Lower bounds from spin-reflection positivity for a 12-site piece of the square lattice in the Hubbard model

The sites, with one orbital each, lie on a square grid:

     1   2
 3   4   5   6   7
         8   9  10
        11  12

The 15 nearest-neighbour bonds are 1–2, 3–4–5–6–7, 8–9–10, 11–12, 1–4, 2–5, 5–8, 6–9, 7–10, 8–11 and 9–12. The Hamiltonian is H = −t Σ hᵢⱼ + U Σ nᵢ↑nᵢ↓, where hᵢⱼ = Σσ (c†ᵢσ cⱼσ + h.c.) hops along a bond. Here t = 1 and U = 4, so energies are in units of t.

E(M) is the lowest energy of this finite lattice model with 12 electrons and Sᶻ = M, that is, with total spin at least M. We certify these energies and the spin gap.

Bounds are rounded outwards (lower ones down, upper ones up), unless marked ≈. Differences and percentages come from the printed numbers, and errors marked < are rounded up.

Sites 1, 3, 5, 7, 9 and 11 form one sublattice, against six in the other, and we start from half the difference, M = 0. Exchange particles and holes for the down spins, with a sign on one sublattice. A state becomes a 924×924 matrix W, indexed by the occupations a of six up electrons and b of six down holes. H acts as L(W) = TW + WT + D∘W, where T is the spinless hopping, ∘ multiplies entries, and D(a, b) = 24 − 4a·b. The cross term is minus a Gram matrix.

Replacing a Hermitian W by |W| can't raise that term and changes no other, so some lowest state has W₀ ⪰ 0 (Lieb). If W ≻ 0 and L(W) ⪰ eW, then E(0) tr(W₀W) = tr(W₀L(W)) ≥ e tr(W₀W). This matrix form of Barta's bound needs only 924×924 factorizations for 853,776 amplitudes. The one-electron levels are ±2.824, ±2.030, ±1.414, ±0.778, ±0.549 and 0 (twice). W = 1 has L(W) = 2T, so the lowest six give e ≈ 2×(−7.595) = −15.190. The best determinant found gives −6.43120 and a converged Lanczos vector −7.47645. Errors below are measured from the latter, as shares of the correlation energy between the two, 1.04525.

The matrix exp(−βT) is a projected spin-density-wave state, and multiplying its entries by exp(−gD), a Gutzwiller factor, keeps it positive. With tr W² = 1 and δ = 10⁻⁷ added to the diagonal, the largest e and the Rayleigh quotient bracket E(0) (a dash is below −100):

β | g = 0 | g = 0.05 | g = 0.1 | g = 0.2 | g = 0.3
0.3 | [−9.4, −6.0] | [−10.1, −5.5] | [−10.8, −4.9] | [−11.9, −3.6] | [−12.8, −2.6]
0.5 | [−28, −6.70] | [−9.3, −6.70] | [−9.1, −6.3] | [−10.5, −5.2] | [−11.7, −3.8]
0.7 | [−89, −6.4] | [−20, −6.93] | [−8.36, −6.96] | [−9.6, −6.1] | [−11.0, −4.7]
1.5 | [–, −4.9] | [−51, −6.1] | [−20, −6.94] | [−10.0, −7.08] | [−10.2, −6.0]
3 | [–, −4.0] | [−68, −5.5] | [−31, −6.49] | [−17.1, −7.05] | [−13.9, −6.2]
10 | [–, −3.7] | [–, −5.2] | [−59, −6.3] | [−37, −6.95] | [−30, −6.2]

The best lower bound here, at β = 0.7 and g = 0.1, errs by 85%, and the best upper bound, at β = 1.5 and g = 0.2, by 38%. Lanczos vectors grown from W = 1 needn't be positive, so δ is tuned for their lower bounds.

steps | least eigenvalue of W | δ | E(0) ≥ | error | E(0) ≤ | error
4 | −0.01 | 0.03 | −9.75 | 218% | −6.473 | 96%
8 | −0.006 | 0.03 | −8.97 | 143% | −7.241 | 23%
12 | −0.006 | 0.03 | −10.77 | 315% | −7.433 | 4.2%
16 | −4×10⁻⁴ | 0.003 | −10.02 | 243% | −7.4723 | 0.40%
24 | −2×10⁻⁵ | 3×10⁻⁴ | −8.38 | 86% | −7.47641 | 0.0038%
32 | 4×10⁻⁶ | 3×10⁻⁵ | −7.568 | 8.8% | −7.47645 | <0.0010%

After 96 Lanczos steps, W's eigenvalues begin 0.498, 0.498, 0.234, 0.234 and 0.176. With δ = 10⁻⁹ it proves −7.47647 ≤ E(0) ≤ −7.47645, in 11 s. Other sectors go the same way.

M | size of W | free electrons | E(M) ≥ | E(M) ≤ | E(M) − E(M − 1)
0 | 924 | −15.190 | −7.4765 | −7.4764 | –
1 | 792 | −15.190 | −7.2275 | −7.2274 | [0.2489, 0.2491]
2 | 495 | −14.092 | −6.7452 | −6.7451 | [0.4822, 0.4824]
3 | 220 | −12.536 | −5.9980 | −5.9979 | [0.7471, 0.7473]
4 | 66 | −9.708 | −4.7514 | −4.7513 | [1.2465, 1.2467]
5 | 12 | −5.648 | −2.7874 | −2.7873 | [1.9639, 1.9641]
6 | 1 | 0.000 | 0.0000 | 0.0000 | [2.7873, 2.7874]

So the ground state is a singlet, and the lowest state of higher spin is 0.2489 to 0.2491 above it, against 0.000 for free electrons.